Bounds on the lowest ²A₁ and ⁴A₁ levels of HeH₃²⁺ (triangle with a long tail, R = 1.5 bohr)

Three electrons move in the continuum around fixed nuclei: H(1), H(2) and He form an equilateral triangle of side R, and H(3) is a distance 2R beyond He, on the line from the triangle's centre, where R = 1.5. In atomic units Ĥ = h₁ + h₂ + h₃ + 1/r₁₂ + 1/r₁₃ + 1/r₂₃, with h = −∇²/2 − 1/r_H(1) − 1/r_H(2) − 2/r_He − 1/r_H(3). Energies omit the nuclear repulsion, 1/1.5 + 2·2/1.5 + 2/3 + 2·1/4.364 ≈ 4.458. The point group is C2v, with H(1) at (0, 0.75, −1.38), H(2) at (0, −0.75, −1.38), He at (0, 0, −0.08) and H(3) at (0, 0, 2.92). In each of the sectors ²A₁ (totally symmetric) and ⁴A₁, the levels are E₀ ≤ E₁ ≤ …, with each multiplet counted once. Enclose E₀.

Bounds are rounded outwards (lower ones and ρ down, upper ones up). Percentage gaps come from the printed numbers.

The simplest bound unites the centres. With the hydrogen-like g_A = −∇²/2 − 5/r_A, h = (1/5)g_H(1) + (1/5)g_H(2) + (2/5)g_He + (1/5)g_H(3), so dropping the repulsion and filling each g's shells gives at least −28.125 for doublets (1s² 2s) and −18.75 for quartets (1s 2s 2p). The states of h below −0.579 are counted by the eigenvalues above 1 of its Birman–Schwinger kernel. Expanding that in 2024 Sturmians, with a bound on the rest, shows that eigenvalue number 31 is at most 0.978, so there are only 30: 13×a₁ + 7×b₂ + 7×b₁ + 3×a₂. Gaussian orbitals |i⟩ approximate those, and 5×a₁ + b₂ + 2×b₁ + a₂ more allow for correlation. Bounds on their residuals prove h ≥ Σ eᵢ|i⟩⟨i| − 0.579(1 − P), where P projects on all 39. These are the main ones used below, with their radius about the centre of charge, their mean inverse distance from each kind of centre (which shows where they sit) and their e:

orbital | √⟨r²⟩ | ⟨1/r_H(1)⟩ | ⟨1/r_He⟩ | ⟨1/r_H(3)⟩ | e
1a₁ | 0.923 | 0.76 | 1.92 | 0.31 | −3.729
2a₁ | 1.75 | 0.98 | 0.91 | 0.27 | −2.384
1b₂ | 1.83 | 0.86 | 0.69 | 0.26 | −2.025
1b₁ | 1.90 | 0.56 | 0.69 | 0.28 | −1.762
3a₁ | 2.6 | 0.33 | 0.55 | 0.79 | −1.727
4a₁ | 2.8 | 0.39 | 0.49 | 0.60 | −1.379
5a₁ | 3.2 | 0.49 | 0.47 | 0.25 | −1.157
6a₁ | 2.9 | 0.41 | 0.42 | 0.25 | −1.081
1a₂ | 2.9 | 0.40 | 0.41 | 0.25 | −1.076

Without repulsion a configuration has its bare energy, the sum of its e. Bazley's projection restores part of the repulsion: by Cauchy–Schwarz, 1/r₁₂ is at least the operator that is (Q r₁₂ Q)⁻¹ on a set Q of orbital pairs and 0 elsewhere. One use of it is to split Ĥ into pairs, as half the sum of hᵢ + hⱼ + 2/rᵢⱼ. Each term is then above −4.982 (³A₁) as a triplet and −5.591 (¹A₁) as a singlet. That gives (3/4)(−4.982 − 5.591) ≥ −7.930 for doublets, which have on average 3/2 pairs of each kind, and (3/2)(−4.982) ≥ −7.473 for quartets, whose three pairs are all triplets. With the three projected repulsions kept together, a state with an electron outside P is only known to lie above the other two electrons' bound plus that electron's −0.579. That is a ceiling on the bounds, at −6.445 − 0.579 = −7.024 for doublets and −5.526 − 0.579 = −6.105 for quartets. With all pairs in Q, the sectors with the lowest bounds are:

sector | lowest configuration | bare | configurations | E₀ ≥
²A₁ | (1a₁)² 2a₁ | −3.729 − 3.729 − 2.384 = −9.842 | 5412 | −7.614
²B₂ | (1a₁)² 1b₂ | −3.729 − 3.729 − 2.025 = −9.483 | 4832 | −7.360
²B₁ | (1a₁)² 1b₁ | −3.729 − 3.729 − 1.762 = −9.220 | 5028 | −7.176
²A₂ | (1a₁)² 1a₂ | −3.729 − 3.729 − 1.076 = −8.534 | 4488 | ceiling
⁴A₁ | 1a₁ 2a₁ 3a₁ | −3.729 − 2.384 − 1.727 = −7.840 | 2364 | −6.587
⁴B₂ | 1a₁ 2a₁ 1b₂ | −3.729 − 2.384 − 2.025 = −8.138 | 2264 | −6.524
⁴B₁ | 1a₁ 2a₁ 1b₁ | −3.729 − 2.384 − 1.762 = −7.875 | 2343 | −6.320
⁴A₂ | 1a₁ 1b₂ 1b₁ | −3.729 − 2.025 − 1.762 = −7.516 | 2168 | ceiling

The next bare energies in ²A₁ are (1a₁)² 3a₁ at −9.185, (1a₁)² 4a₁ at −8.837 and (1a₁)² 5a₁ at −8.615. The next bare energies in ⁴A₁ are 1a₁ 2a₁ 4a₁ at −7.492, 1a₁ 2a₁ 5a₁ at −7.270 and 1a₁ 2a₁ 6a₁ at −7.194. With Q limited to pairs of the lowest orbitals (77 s in all), the ceiling and the first two levels' bounds are:

orbitals | ²A₁ ceiling | E₀ ≥ | E₁ ≥ | ⁴A₁ ceiling | E₀ ≥ | E₁ ≥
2 | −7.121 | −8.270 | −7.922 | −6.334 | −7.301 | −7.041
3 | −7.117 | −8.266 | −7.918 | −6.152 | −7.301 | −6.953
4 | −7.113 | −8.262 | −7.914 | −6.152 | −7.301 | −6.953
6 | −7.091 | −7.731 | −7.670 | −6.143 | −6.722 | −6.646
9 | −7.089 | −7.716 | −7.592 | −6.134 | −6.637 | −6.629
13 | −7.082 | −7.706 | −7.503 | −6.130 | −6.621 | −6.415
30 | −7.073 | −7.691 | −7.491 | −6.125 | −6.613 | −6.210
34 | −7.064 | −7.674 | −7.480 | −6.122 | −6.607 | −6.204
39 | −7.024 | −7.614 | −7.431 | −6.105 | −6.587 | −6.181

For a normalized ψ of K symmetrized correlated Gaussians, λ = ⟨Ĥ⟩ is an upper bound and r = (Ĥ − λ)ψ is the residual. If λ < ρ ≤ E₁, then (Ĥ − E₀)(Ĥ − ρ) ≥ 0, which gives Temple's E₀ ≥ λ − ‖r‖²/(ρ − λ). Even with half its kinetic energy, h is certified to stay above −6.3. So with T the electrons' kinetic energy and any s > 0, Ĥ + c ≥ (T + s)/2 for c = 18.9 + s/2. Dividing the product by Ĥ + c discounts the residual's short wavelengths, and gives the weighted bound E₀ ≥ λ − μ(ρ + c)/(ρ − λ) for a certified μ ≥ 2⟨r|(T + s)⁻¹|r⟩. Both norms are rounded up far enough to cover the rounding of λ.

²A₁ has ρ = −7.431, s = 5 and c = 21.4:

K | λ | ‖r‖² | μ | Temple's bound | weighted bound | seconds
2 | −7.254 | 7.85 | 0.255 | no bound | no bound | 0.2
4 | −7.360 | 6.54 | 0.164 | no bound | no bound | 0.5
8 | −7.438 | 5.23 | 0.105 | −754.6 | −216.973 | 1.2
16 | −7.479 | 3.71 | 0.0518 | −84.8 | −22.554 | 3.1
32 | −7.509 | 2.45 | 0.0235 | −39.0 | −11.718 | 10
64 | −7.519 | 1.69 | 0.00775 | −26.8 | −8.750 | 32
128 | −7.522 | 0.948 | 0.00218 | −18.0 | −7.857 | 120

In the last row ρ − λ = 0.091, so the weighted bound subtracts 0.00218·13.969/0.091 ≤ 0.335.

⁴A₁ has ρ = −6.181, s = 5 and c = 21.4:

K | λ | ‖r‖² | μ | Temple's bound | weighted bound | seconds
2 | −6.340 | 6.26 | 0.229 | −45.8 | −28.260 | 0.2
4 | −6.441 | 6.00 | 0.163 | −29.6 | −15.983 | 0.5
8 | −6.516 | 3.95 | 0.0657 | −18.4 | −9.501 | 1.2
16 | −6.545 | 2.53 | 0.0259 | −13.50 | −7.628 | 2.9
32 | −6.559 | 1.77 | 0.0102 | −11.25 | −6.970 | 8.9
64 | −6.563 | 0.871 | 0.00305 | −8.85 | −6.685 | 31
128 | −6.5647 | 0.524 | 0.000736 | −7.94 | −6.5939 | 120

In the last row ρ − λ = 0.3837, so the weighted bound subtracts 0.000736·15.219/0.3837 ≤ 0.0292.

Here are the lower bounds together. In brackets is each one's gap to the best upper bound, relative to the ionization energy (the ion's ground energy, from a separate trial function, less this level's upper bound: −6.379 + 7.522 = 1.143 for ²A₁) and the mean electron repulsion (1.172 for ⁴A₁).

method | ²A₁ | ⁴A₁
united centres | −28.125 (1803%) | −18.75 (1040%)
bare | −9.842 (203%) | −7.840 (109%)
pairs | −7.930 (36%) | −7.473 (78%)
Bazley, 39 orbitals | −7.614 (8.0%) | −6.587 (1.9%)
Temple | −18.0 (917%) | −7.94 (117%)
weighted | −7.857 (29%) | −6.5939 (2.5%)
E₀ ∈ | [−7.614, −7.522] | [−6.587, −6.5647]

⁴A₁ − ²A₁ is in [0.935, 1.0493], and the first row whose bound on ⁴A₁ proves that order is "pairs". Adding at least 4.458 for the centres puts ²A₁ above −3.156, at least 0.191 above separated ground-state He + H + H⁺ + H⁺ (at most −(2 − 5/16)² − 1/2 ≤ −3.347, by a screened 1s² trial function). Adding at least 4.458 for the centres puts ⁴A₁ above −2.129, at least 0.871 above separated ground-state He⁺ + H + H + H⁺ (−2 − 1/2 − 1/2 = −3). The lowest doublet is ²A₁, as the same methods give ²B₂ ≥ −7.360, ²B₁ ≥ −7.176 and at least −7.024 in every other sector. The lowest quartet is ⁴A₁, as the same methods give ⁴B₂ ≥ −6.524, ⁴B₁ ≥ −6.320 and at least −6.105 in every other sector. The last trial functions have these means, which are not bounds (Σ runs over the electrons or their pairs, and equivalent centres are averaged):

state | kinetic energy | r₁₂ | Σ1/rᵢⱼ | Σ1/r_H(1) | Σ1/r_He | Σ1/r_H(3)
²A₁ | 3.873 | 2.05 | 1.970 | 2.265 | 3.901 | 1.034
⁴A₁ | 3.960 | 3.18 | 1.172 | 1.947 | 3.117 | 1.569